A renormalized lower bound for the spin-1 XXZ chain with rhombic anisotropy

Each site n ∈ ℤ has a spin Sₙ of length 1 (ħ = 1), and

H = Σₙ [SˣₙSˣₙ₊₁ + SʸₙSʸₙ₊₁ + 0.5 SᶻₙSᶻₙ₊₁ − 0.1 [(Sˣₙ)² − (Sʸₙ)²]].

Bound the ground-state energy per site, e, by consistent marginals that a matrix-product tensor compresses.

Bounds are rounded outwards (lower ones down, upper ones up). Gaps come from the printed numbers.

Turning every second spin by π about y makes the summand −SˣₙSˣₙ₊₁ + SʸₙSʸₙ₊₁ − 0.5 SᶻₙSᶻₙ₊₁ − 0.1 (Sˣₙ)² + 0.1 (Sʸₙ)², and all below is in that frame. Take the matrix-product state with A(+) = [[4, −3], [−3, 1]], A(0) = [[6, 0], [0, −3]] and A(−) = [[4, 3], [3, 1]]. On the entries 11, 12, 22 of a symmetric M, its transfer map M → ΣAMAᵀ is [[68, 0, 18], [0, 8, 0], [18, 0, 11]], with leading eigenvalue (79 + 3√505)/2 ≈ 73.21. Contracting with the fixed point [[0.776, 0], [0, 0.224]] (shown rounded) on both sides gives ⟨SˣₙSˣₙ₊₁⟩ = 0.7944, ⟨SʸₙSʸₙ₊₁⟩ = −0.2924, ⟨SᶻₙSᶻₙ₊₁⟩ = 0.2281, ⟨(Sˣₙ)²⟩ = 0.8687 and ⟨(Sʸₙ)²⟩ = 0.5946, so e ≤ −1.2282. Bond dimension χ = 48 gives e ≤ −1.2410. The best product state found has −1.0506, which puts the correlation energy at about 0.1904. Gaps to −1.2410, in brackets below, are fractions of that.

Minimizing the energy over density matrices of a window whose left and right marginals agree gives e ≥ −1.689 on 2 sites (235%), −1.338 on 3 (51%), −1.307 on 4 (35%) and −1.273 on 5 (17%), the last in 2 s.

Beyond four sites, keep only ω = (1⊗W⊗1)ρ(1⊗W⊗1)ᵀ, of side 9χ², where W sends the inner spins to the product of their matrices: ++ → [[25, −15], [−15, 10]], +0 → [[24, 9], [−18, −3]], +− → [[7, 9], [−9, −8]], 0+ → [[24, −18], [9, −3]], 00 → [[36, 0], [0, 9]], 0− → [[24, 18], [−9, −3]], −+ → [[7, −9], [9, −8]], −0 → [[24, −9], [18, −3]], −− → [[25, 15], [15, 10]], and so on. If R and L multiply in one more spin's matrix on the right and on the left, the next length's ω′ ⪰ 0 has tr_right ω′ = (1⊗R)ω(1⊗R)ᵀ and tr_left ω′ = (L⊗1)ω(L⊗1)ᵀ. The state is also averaged over the rotation by π about z and the rotation by π about x, which the four-site ρ must respect. The true state meets all these conditions whatever the tensor, so each entry below is a lower bound on e. A column ends when it stalls, closes the gap or grows costly.

sites | side of ρ | the tensor above | a χ = 3 tensor with energy −1.2374
6 | 729 | −1.265 (13%), 0.2 s | −1.263 (12%), 2 s
8 | 6561 | −1.257 (8.4%), 0.4 s | −1.252 (5.8%), 5 s
12 | 3¹² | −1.256 (7.9%), 0.8 s | −1.2474 (3.4%), 10 s
16 | 3¹⁶ | −1.255 (7.4%), 1 s | −1.2468 (3.0%), 16 s
24 | 3²⁴ | not run | −1.2467 (3.0%), 30 s

Compression leaves a gap of 0.0057 at best in this table, 5.6 times smaller than the 0.0320 of five full sites. A random χ = 2 tensor gives −1.279 (20%) on 12 sites. Altogether −1.2467 ≤ e ≤ −1.2410. The lower bound comes from the table's entry for 24 sites and χ = 3, and the upper from the state with χ = 48, by separate certificates that are not printed.

uncertified mean, in the turned frame | optimum on 24 sites, χ = 3 | a trial state of large χ
SˣₙSˣₙ₊₁ | 0.7287 | 0.7631
SʸₙSʸₙ₊₁ | −0.3669 | −0.3320
SᶻₙSᶻₙ₊₁ | 0.2607 | 0.2430
(Sˣₙ)² | 0.8329 | 0.8536
(Sʸₙ)² | 0.6252 | 0.6097